How much do the electrons of Fm²⁰⁺ repel?

The fermium ion Fm²⁰⁺ has 80 electrons and a fixed nucleus, with H = Σᵢ(−½∇ᵢ² − 100/rᵢ) + W (continuum, nonrelativistic, atomic units), where W sums 1/rᵢⱼ over 3160 pairs. Bound ⟨W⟩ and ⟨Σ1/rᵢ⟩ in an exact ground state, of energy E.

Bounds are rounded outwards (lower ones down, upper ones up). The gap and percentages come from the printed numbers.

The Hartree–Fock determinant [Xe] 4f¹⁴ 5d¹⁰ 5f² ³H gives E ≤ −31155. So for any number t, a lower bound L on H + tW gives, in the ground state, t⟨W⟩ ≥ L − E ≥ L + 31155. Smearing the 80 electrons to Gaussians of width s lowers their repulsion, and their difference from a screening charge (charges q shaped like exp(−r²/a²)) has a positive Coulomb energy. Dropping that square gives Onsager's inequality W ≥ Σᵢu(rᵢ) − D, with u(r) = maxₛ[Σq erf(r/√(a² + s²))/r − 1/(√(2π)s)] and D = ΣΣqq′/√(π(a² + a′²)). That leaves independent electrons, whose lowest levels we add up. At t = 0, (q, a) = (3.3, 0.02), (12.7, 0.069), (32.7, 0.2), (31.1, 0.52) gives D ≤ 10635.57 (the unrounded sum of self-energies near 217, 933, 2133, 742 and cross terms near 658, 606, 223, 2215, 850, 2060). At a few radii, with one term for each Gaussian and the smeared electron's self-energy last, adding the terms as rounded:

r | best s | u(r) | screened charge 100 − ru
0.01 | 0.011 | 153 + 204 + 184 + 67 − 36 = 572 | 94.3
0.03 | 0.016 | 99 + 191 + 183 + 67 − 25 = 515 | 84.6
0.1 | 0.035 | 33.0 + 118.4 + 168.0 + 66.5 − 11.4 = 374.5 | 62.6
0.3 | 0.082 | 11.0 + 42.3 + 103.6 + 60.1 − 4.9 = 212.1 | 36.4
1 | 0.33 | 3.30 + 12.70 + 32.69 + 30.43 − 1.21 = 77.91 | 22.1

Lower bounds on the filled levels of −½∇² − 100/r + u are 1s² −4442.61, 2s² −804.14, 2p⁶ −782.94, 3s² −223.11, 3p⁶ −212.08, 3d¹⁰ −190.91, 4s² −72.11, 4p⁶ −66.74, 4d¹⁰ −56.51, 4f¹⁴ −42.16, 5s² −28.41, 5p⁶ −26.09, 5d¹⁰ −21.84, 5f² −16.40, so E ≥ −20983.50 − 10635.57 ≥ −31620. That gap, 465 or 1.5% of the upper bound's size, gets divided by t, so t can't be small, while a large t distorts the atom.

The ground state's kinetic energy is |E| (virial theorem), so rescaling it gives the sharper 2|E| − t⟨W⟩ ≤ 2√(|E||L|). As |E| − √(|E||L|) grows with |E| here, 31155 may stand for |E|. The table shows both versions.

t | L | ⟨W⟩, plain | ⟨W⟩, rescaled
−1 | −44000 | ≤ 12845 | ≤ 11740
−0.95 | −43276 | ≤ 12759 | ≤ 11714
−0.7 | −39814 | ≤ 12370 | ≤ 11613
−0.5 | −37242 | ≤ 12174 | ≤ 11632
−0.3 | −34850 | ≤ 12317 | ≤ 11972
−0.2 | −33725 | ≤ 12850 | ≤ 12596
−0.1 | −32647 | ≤ 14920 | ≤ 14746
0.07 | −30931 | ≥ 3200 | ≥ 3205
0.15 | −30178 | ≥ 6513 | ≥ 6565
0.2 | −29726 | ≥ 7145 | ≥ 7228
0.3 | −28868 | ≥ 7623 | ≥ 7768
0.5 | −27394 | ≥ 7522 | ≥ 7763
0.7 | −26245 | ≥ 7014 | ≥ 7314

At t = −0.7, with u and D multiplied by 0.3, (q, a) = (2.6, 0.017), (11.1, 0.057), (33.4, 0.15), (32.9, 0.33) gives 0.3D ≤ 4212.98 (the unrounded sum of self-energies near 47.6, 259, 890, 393 and cross terms near 164, 195, 87.6, 782, 369, 1026) and, per electron, the lower bounds 1s² −4802.85, 2s² −1090.58, 2p⁶ −1083.16, 3s² −436.09, 3p⁶ −431.71, 3d¹⁰ −423.38, 4s² −225.82, 4p⁶ −223.28, 4d¹⁰ −218.49, 4f¹⁴ −211.91, 5s² −137.07, 5p⁶ −135.61, 5d¹⁰ −132.89, 5f² −129.29, so H + tW ≥ −35600.30 − 4212.98 ≥ −39814. Hence ⟨W⟩ ≤ 2(31155 − √(31155 × 39814))/(−0.7) ≤ 11613.

At t = 0.3, with u and D multiplied by 1.3, (q, a) = (4, 0.022), (16.5, 0.085), (35.7, 0.28), (21.3, 0.89) gives 1.3D ≤ 11377.28 (the unrounded sum of self-energies near 377, 1661, 2361, 264 and cross terms near 1103, 746, 140, 2953, 577, 1196) and, per electron, the lower bounds 1s² −4336.59, 2s² −726.13, 2p⁶ −700.08, 3s² −170.18, 3p⁶ −157.33, 3d¹⁰ −132.70, 4s² −35.59, 4p⁶ −29.98, 4d¹⁰ −19.55, 4f¹⁴ −5.54, 5s² −4.72, 5p⁶ −2.91, 5d¹⁰ −0.15, 6s² −0.14, so H + tW ≥ −17490.06 − 11377.28 ≥ −28868. Hence ⟨W⟩ ≥ 2(31155 − √(31155 × 28868))/0.3 ≥ 7768.

So 7768 ≤ ⟨W⟩ ≤ 11613, around the determinant's 10314. The width is 37% of that value and 8.3 times the energy gap, and rescaling removed 16% of the plain interval. The virial theorem also gives 100⟨Σ1/rᵢ⟩ = ⟨W⟩ + 2|E|, so ⟨Σ1/rᵢ⟩ is between (7768 + 62310)/100 ≥ 700 and (11613 + 63240)/100 ≤ 749. The determinant has 2 × 99.4 + 2 × 23.7 + 6 × 23.7 + 2 × 9.4 + 6 × 9.4 + 10 × 9.3 + 2 × 4.3 + 6 × 4.3 + 10 × 4.1 + 14 × 3.9 + 2 × 2.1 + 6 × 2.0 + 10 × 1.9 + 2 × 1.6 ≈ 725, subshell by subshell. The ratio of repulsion to nuclear attraction, ⟨W⟩/(⟨W⟩ + 2|E|), lies between 0.109 and 0.158.